Frustrating spins 1/2 on a polyhedron of 10 triangles, 1 quadrilateral and 1 hexagon

All 10 sites have spin s = 1/2. H = Σ J Sᵢ·Sⱼ over 20 bonds:
J = 1 on 1–4, 2–3, 2–4, 3–9, 4–5, 5–6, 6–7, 7–10, 8–10, 9–10
J = x on 1–2, 1–5, 2–9, 3–4, 3–10, 4–6, 5–7, 6–10, 7–8, 8–9
As x rises from 0, bound the first point x* at which the ground state's total spin changes.

Bounds are rounded outwards (lower ones down, upper ones up), and the intercepts and slopes of the states' lines are rounded up. Percentages come from the printed bounds.

Write H = A + xB. For x ≤ 0, Lieb–Mattis applies to the sublattices {1,2,5,7,8,9} and {3,4,6,10}, of spins 6×1/2 = 3 and 4×1/2 = 2, so S = 1. Let E be the lowest energy with S = 1, and F that of the other 5 sectors. Certified diagonalization (<0.1 s) gives, at x = 0:
S | multiplets | energy ≥ | slope ⟨B⟩ ≤
0 | 42 | −3.871 | 1.259
1 | 90 | −4.213 | 1.889
2 | 75 | −3.272 | 1.787
3 | 35 | −1.853 | 1.642
4 | 9 | 0.259 | 2.320
The one sector left out has energy ≥ 2.499.

Split B into solvable pieces, with S(…) summing spins:
  S(3,6)·S(4,10) ≥ −1×(1 + 1) = −2
  0.5 S₁·S(2,5) ≥ −0.5×(1/2)×(1 + 1) = −0.5; likewise S₈·S(7,9)
  0.5 S₂·S(1,9) ≥ −0.5×(1/2)×(1 + 1) = −0.5; likewise S₅·S(1,7), S₇·S(5,8) and S₉·S(2,8)
Pairs in several pieces get their full J: 2×0.5 = 1 on 1–2, 2–9 (and pairs equivalent by symmetry). So B ≥ −2 − 2×0.5 − 4×0.5 = −5. By Weyl, F ≥ −3.871 − 5x while E's state at x = 0 gives E ≤ −4.212 + 1.889x, so x* ≥ 0.341/6.889 ≥ 0.0494.

E and F are concave, so they lie above their chords and below their states' lines ⟨A⟩ + x⟨B⟩. The spin holds while one of E's lines is under F's chords, and has changed once one of F's lines is under E's chords. A coarse scan first finds the spin changed at x = 0.5, so start there.
x = 0.5: E ≥ −3.435 with line −3.905 + 0.943x, and F ≥ −3.604 (S = 0) with line −3.195 − 0.815x.
  −4.212 + 1.889x minus F's chord is −0.341 at 0 and 0.3365 at 0.5, so x* ≥ 0.5×0.341/0.6775 ≥ 0.25.
  −3.195 − 0.815x minus E's chord is 1.018 at 0 and −0.1675 at 0.5, so x* ≤ 0.5×1.018/1.1855 ≤ 0.43.
x = 0.3: E ≥ −3.694 with line −4.151 + 1.53x, and F ≥ −3.587 (S = 0) with line −3.733 + 0.489x.
  [0, 0.3] is safe: at worst, at 0.3, −3.692 < −3.587.
  −4.151 + 1.53x minus F's chord is −0.105 at 0.3 and 0.218 at 0.5, so x* ≥ 0.3 + 0.2×0.105/0.323 ≥ 0.365.
  −3.195 − 0.815x minus E's chord is 0.2545 at 0.3 and −0.1675 at 0.5, so x* ≤ 0.3 + 0.2×0.2545/0.422 ≤ 0.421.
x = 0.4: E ≥ −3.551 with line −4.077 + 1.318x, and F ≥ −3.564 (S = 0) with line −3.545 − 0.043x.
  −4.077 + 1.318x minus F's chord is −0.0946 at 0.3 and 0.0142 at 0.4, so x* ≥ 0.3 + 0.1×0.0946/0.1088 ≥ 0.3869.
  −3.545 − 0.043x minus E's chord is 0.1361 at 0.3 and −0.0112 at 0.4, so x* ≤ 0.3 + 0.1×0.1361/0.1473 ≤ 0.3924.
x = 0.39: E ≥ −3.5636 with line −4.0873 + 1.3432x, and F ≥ −3.563 (S = 0) with line −3.5704 + 0.0192x.
  [0.3, 0.39] is safe: at worst, at 0.39, −3.5634 < −3.5630.
  −4.0873 + 1.3432x minus F's chord is −0.000452 at 0.39 and 0.01398 at 0.4, so x* ≥ 0.39 + 0.01×0.000452/0.014432 ≥ 0.3903.
  −3.5704 + 0.0192x minus E's chord is 0.000688 at 0.39 and −0.01172 at 0.4, so x* ≤ 0.39 + 0.01×0.000688/0.012408 ≤ 0.3906.

So 0.3903 ≤ x* ≤ 0.3906. The width is 0.077% of the lower end, and Weyl's bound reached 13% of that end. To first order in x, S = 0 would cross at (−3.871 + 4.213)/(1.889 − 1.259) ≈ 0.543. Classical spins start to cant near 0.250. Further diagonalization finds a ground state with S = 0 at x = 0.392, 0.5, 1, 1.5, 2, 3, 5 and 10.